A correlation in the lattice gas with at most two particles to a bond on the square lattice

The infinite square lattice has a site at each integer (x,y). Bonds join sites that differ by (1,0) or (0,1). Each site holds n = 0 to 2 particles, and cᵢⱼ is 1 if nᵢ + nⱼ > 2 and otherwise 0. The Boltzmann weight has a factor (1 − cᵢⱼ) for each bond and (3/2)^nᵢ for each site. Bound ⟨nᵢnⱼ⟩ on sites (0,0) and (1,−1), averaged over the lattice's symmetries, in any periodic Gibbs state.

Bounds are rounded outwards (lower ones down, upper ones up), and the gaps between them come from the printed numbers.

Averaging over lattice symmetries keeps a state Gibbs. In a Gibbs state any finite set of free sites has Boltzmann probabilities given its boundary (the Dobrushin–Lanford–Ruelle equations), but the boundary's distribution is unknown. So any quantity's average lies between its least and greatest conditional mean, and terms that average to zero by symmetry may be added to it first. The tables give these conditional means, with one boundary state for each distinct row of means, and in each ⟨X⟩ is the wanted average. Boundary states that break an exclusion, or leave the free sites no allowed state, cannot occur and are left out.

Let site 0 = (0,0) be free, with the boundary 1 = (1,0), 2 = (−1,0), 3 = (0,1), 4 = (0,−1). Take X = (n₁n₃ + n₁n₄ + n₂n₃ + n₂n₄)/4, Y = n₀² and V = (n₁² + n₂² + n₃² + n₄²)/4. By symmetry ⟨Y⟩ = ⟨V⟩.
boundary | odds 0:1:2 | X | Y | V | X + (9/14)(Y − V)
0000 | 4:6:9 | 0 | 42/19 | 0 | 1.421
0001 | 2:3:0 | 0 | 3/5 | 1/4 | 0.225
0002 | 1:0:0 | 0 | 0 | 1 | −0.643
0011 | 2:3:0 | 0 | 3/5 | 1/2 | 0.064
0012 | 1:0:0 | 0 | 0 | 5/4 | −0.804
0022 | 1:0:0 | 0 | 0 | 2 | −1.286
0101 | 2:3:0 | 1/4 | 3/5 | 1/2 | 0.314
0102 | 1:0:0 | 1/2 | 0 | 5/4 | −0.304
0111 | 2:3:0 | 1/2 | 3/5 | 3/4 | 0.404
0112 | 1:0:0 | 3/4 | 0 | 3/2 | −0.214
0122 | 1:0:0 | 1 | 0 | 9/4 | −0.446
0202 | 1:0:0 | 1 | 0 | 2 | −0.286
0211 | 1:0:0 | 1 | 0 | 3/2 | 0.036
0212 | 1:0:0 | 3/2 | 0 | 9/4 | 0.054
0222 | 1:0:0 | 2 | 0 | 3 | 0.071
1111 | 2:3:0 | 1 | 3/5 | 1 | 0.743
1112 | 1:0:0 | 3/2 | 0 | 7/4 | 0.375
1122 | 1:0:0 | 2 | 0 | 5/2 | 0.393
1212 | 1:0:0 | 9/4 | 0 | 5/2 | 0.643
1222 | 1:0:0 | 3 | 0 | 13/4 | 0.911
2222 | 1:0:0 | 4 | 0 | 4 | 10/7
X is least at 0000, 0001 and four other rows, so ⟨X⟩ ≥ 0. X + (9/14)(Y − V) is greatest at 2222, so ⟨X⟩ ≤ 10/7.

Let sites 0 = (0,0) and 1 = (0,1) be free, with the boundary 2 = (1,0), 3 = (−1,0), 4 = (0,−1), 5 = (1,1), 6 = (−1,1), 7 = (0,2). Take X = (n₀n₅ + n₀n₆ + n₁n₂ + n₁n₃)/4, Y = (n₀ + n₁)/2 and V = (n₂ + n₃ + n₅ + n₆)/4. By symmetry ⟨Y⟩ = ⟨V⟩.
boundary | odds 00:01:02:10:11:20 | X | Y | V | X + (10/9)(Y − V)
000000 | 4:6:9:6:9:9 | 0 | 33/43 | 0 | 0.853
000001 | 4:6:0:6:9:9 | 0 | 12/17 | 0 | 0.784
000002 | 4:0:0:6:0:9 | 0 | 12/19 | 0 | 0.702
000010 | 4:6:0:6:9:9 | 33/136 | 12/17 | 1/4 | 0.749
000012 | 4:0:0:6:0:9 | 6/19 | 12/19 | 1/4 | 0.740
000020 | 4:0:0:6:0:9 | 12/19 | 12/19 | 1/2 | 0.778
000110 | 4:6:0:6:9:9 | 33/68 | 12/17 | 1/2 | 0.714
000120 | 4:0:0:6:0:9 | 18/19 | 12/19 | 3/4 | 0.816
000220 | 4:0:0:6:0:9 | 24/19 | 12/19 | 1 | 146/171
001001 | 4:6:0:6:9:0 | 0 | 3/5 | 0 | 0.667
001002 | 2:0:0:3:0:0 | 0 | 3/10 | 0 | 0.333
001010 | 4:6:0:6:9:0 | 3/20 | 3/5 | 1/4 | 0.539
001012 | 2:0:0:3:0:0 | 3/20 | 3/10 | 1/4 | 0.206
001020 | 2:0:0:3:0:0 | 3/10 | 3/10 | 1/2 | 0.078
001110 | 4:6:0:6:9:0 | 3/10 | 3/5 | 1/2 | 0.411
001120 | 2:0:0:3:0:0 | 9/20 | 3/10 | 3/4 | −0.050
001220 | 2:0:0:3:0:0 | 3/5 | 3/10 | 1 | −0.178
002002 | 1:0:0:0:0:0 | 0 | 0 | 0 | 0
002010 | 2:3:0:0:0:0 | 0 | 3/10 | 1/4 | 0.056
002012 | 1:0:0:0:0:0 | 0 | 0 | 1/4 | −0.278
002020 | 1:0:0:0:0:0 | 0 | 0 | 1/2 | −0.556
002110 | 2:3:0:0:0:0 | 0 | 3/10 | 1/2 | −0.222
002120 | 1:0:0:0:0:0 | 0 | 0 | 3/4 | −0.833
002220 | 1:0:0:0:0:0 | 0 | 0 | 1 | −1.111
010012 | 2:0:0:3:0:0 | 3/20 | 3/10 | 1/2 | −0.072
010110 | 4:6:0:6:9:0 | 9/20 | 3/5 | 3/4 | 0.283
010112 | 2:0:0:3:0:0 | 3/10 | 3/10 | 3/4 | −0.200
010210 | 2:0:0:3:0:0 | 9/20 | 3/10 | 1 | −0.328
012110 | 2:3:0:0:0:0 | 3/20 | 3/10 | 3/4 | −0.350
110110 | 4:6:0:6:9:0 | 3/5 | 3/5 | 1 | 0.156
110112 | 2:0:0:3:0:0 | 3/10 | 3/10 | 1 | −0.478
X is least at 000000, 000001 and ten other rows, so ⟨X⟩ ≥ 0. X + (10/9)(Y − V) is greatest at 000220, so ⟨X⟩ ≤ 146/171.

Using every such identity gives a linear program for the boundary states' probabilities. Each row below adds one set of free sites, which replaces any that it contains. Gaps are relative to |⟨nᵢnⱼ⟩|, which is 0.373 at the Monte Carlo estimate.
region added | unknowns | ⟨nᵢnⱼ⟩ ≥ | ⟨nᵢnⱼ⟩ ≤ | gap | time
each single site | 21 | 0.000 | 1.187 | 318% | 0.02 s
(0,0), (0,1) | 102 | 0.320 | 0.547 | 61% | 0.04 s
(0,0), (1,0), (0,1) | 513 | 0.349 | 0.547 | 53% | 0.7 s
(0,0), (0,1), (0,2) | 1,023 | 0.353 | 0.547 | 52% | 4 s
(0,0), (1,0), (0,1), (1,1) | 693 | 0.354 | 0.547 | 52% | 1 s

In row 3, the range is [0.000, 1.596] from one region and its own symmetries alone, [0.251, 0.793] with identities between single sites and [0.338, 0.555] with those between pairs. The largest shifts, in total variation, that each neighbour alone can cause in a site's distribution sum to as much as 4×15/19 ≈ 3.16, so Dobrushin's criterion does not apply. With the weight (3/2)^(nᵢ) changed to w^(nᵢ), row 3 gives [0.284, 0.421] at w = 8/7, [0.305, 0.461] at w = 5/4, [0.427, 0.695] at w = 2 and [0.543, 0.911] at w = 3.